Anticommutation bounds for Ising bonds with mixed axes in a field on a strip of 10 edge-sharing triangles

With Pauli matrices X, Y, Z on 12 sites, H is the sum of
−XᵢXⱼ on i–j = 1–2, 2–3, 3–4, 5–6, 5–7, 6–7, 6–8, 7–8, 9–10, 10–11, 11–12
−3ZᵢZⱼ on i–j = 1–3, 2–4, 3–5, 8–10, 9–11, 10–12
−3YᵢYⱼ on i–j = 4–5, 4–6, 7–9, 8–9
−Zᵢ on every site
Bound its lowest eigenvalue E₀.

Bounds, including those on the stars' eigenvalues, are rounded outwards (lower ones down, upper ones up). Percentages come from the printed bounds.

The 33 terms alone give E₀ ≥ −23×1 − 10×3 = −53. If strings P anticommute in pairs, (Σ cP)² = Σ c². Split H into such groups, and add up their minima:
  −X₁X₂ − Z₁ ≥ −√2
  −X₂X₃ − 3Z₁Z₃ ≥ −√10
  −X₃X₄ − 3Z₂Z₄ − 3Y₄Y₆ ≥ −√19
  −X₅X₆ − 3Z₃Z₅ − 3Y₄Y₅ ≥ −√19
  −X₅X₇ − Z₅ ≥ −√2
  −X₆X₇ − Z₇ ≥ −√2
  −X₆X₈ − Z₈ ≥ −√2
  −X₇X₈ − 3Z₈Z₁₀ − 3Y₈Y₉ ≥ −√19
  −X₉X₁₀ − 3Z₉Z₁₁ − 3Y₇Y₉ ≥ −√19
  −X₁₀X₁₁ − 3Z₁₀Z₁₂ ≥ −√10
  −X₁₁X₁₂ − Z₁₂ ≥ −√2
  the 7 terms left, one by one, ≥ −7
So E₀ ≥ −5×√2 − 2×√10 − 4×√19 − 7×1 ≥ −37.832.

Halving some terms between two groups does better:
  −0.5X₁X₂ − 3Z₁Z₃ ≥ −√9.25
  −0.5X₁X₂ − Z₁ ≥ −√1.25
  −0.5X₂X₃ − Z₂ ≥ −√1.25
  −0.5X₂X₃ − Z₃ ≥ −√1.25
  −X₃X₄ − 3Z₂Z₄ − 1.5Y₄Y₆ ≥ −3.5
  −X₅X₆ − 3Z₃Z₅ − 1.5Y₄Y₅ ≥ −3.5
  −0.5X₅X₇ − 1.5Y₄Y₅ − Z₅ ≥ −√3.5
  −0.5X₅X₇ − 1.5Y₇Y₉ − Z₇ ≥ −√3.5
  −X₆X₇ − 1.5Y₄Y₆ − Z₆ ≥ −√4.25
  −X₆X₈ − 3Z₈Z₁₀ − 1.5Y₈Y₉ ≥ −3.5
  −X₇X₈ − 1.5Y₈Y₉ − Z₈ ≥ −√4.25
  −X₉X₁₀ − 3Z₉Z₁₁ − 1.5Y₇Y₉ ≥ −3.5
  −0.5X₁₀X₁₁ − Z₁₀ ≥ −√1.25
  −0.5X₁₀X₁₁ − Z₁₁ ≥ −√1.25
  −0.5X₁₁X₁₂ − 3Z₁₀Z₁₂ ≥ −√9.25
  −0.5X₁₁X₁₂ − Z₁₂ ≥ −√1.25
  −Z₄ ≥ −1
  −Z₉ ≥ −1
So E₀ ≥ −2×√9.25 − 6×√1.25 − 4×3.5 − 2×√3.5 − 2×√4.25 − 2×1 ≥ −36.656.

Or split H into stars, each with the field on a site and half of each of its bonds. Their lowest eigenvalues are at least −2.55 for {1,12}, −2.693 for {2,11}, −4.124 for {3,10}, −3.938 for {4,9}, −3.083 for {5,8} and −2.346 for {6,7}, so E₀ ≥ −37.468.

From above, take a stabilizer state with Z₁ = Z₂ = Z₃ = Z₄ = Z₅ = Z₆ = Z₇ = Z₈ = Z₉ = Z₁₀ = Z₁₁ = Z₁₂ = +1. Then Z₁Z₃ = Z₁·Z₃ = +1, Z₂Z₄ = Z₂·Z₄ = +1, Z₃Z₅ = Z₃·Z₅ = +1, Z₈Z₁₀ = Z₈·Z₁₀ = +1, Z₉Z₁₁ = Z₉·Z₁₁ = +1 and Z₁₀Z₁₂ = Z₁₀·Z₁₂ = +1. The other 15 terms average 0, as each anticommutes with one of these (X₁X₂ with Z₁, X₂X₃ with Z₂, X₃X₄ with Z₃, X₅X₆ with Z₅, X₅X₇ with Z₅, X₆X₇ with Z₆, X₆X₈ with Z₆, X₇X₈ with Z₇, …). So E₀ ≤ −6×3 − 12×1 = −30.

A Lanczos vector on 4096 states certifies E₀ ≤ −33.64702. Relative to that upper bound, the groups are 8.9% off, the stars 11% and the stabilizer state 11%. A moment bound minimizes ⟨H⟩ requiring only ⟨O†O⟩ ≥ 0, for O in the span of 1 and:
  the 36 single Paulis (114 moments after symmetry): E₀ ≥ −42.051, 25% off
  the 33 terms, knowing only which anticommute (Lovász): E₀ ≥ −35.484, 5.5% off
  the terms, with their true products (239 moments): E₀ ≥ −35.013, 4.1% off
  + all strings on a site or bond (2251 moments, 5 s): E₀ ≥ −33.661, 0.042% off
  + products of touching terms (2992 moments, 10 s): E₀ ≥ −33.6504, 0.010% off

Uncertified means of each type of term:
term | Lovász | last relaxation | a ground state
XX | 0.325 | 0.177 | 0.176
ZZ | 0.845 | 0.887 | 0.887
YY | 0.526 | 0.423 | 0.422
Z | 0.866 | 0.889 | 0.889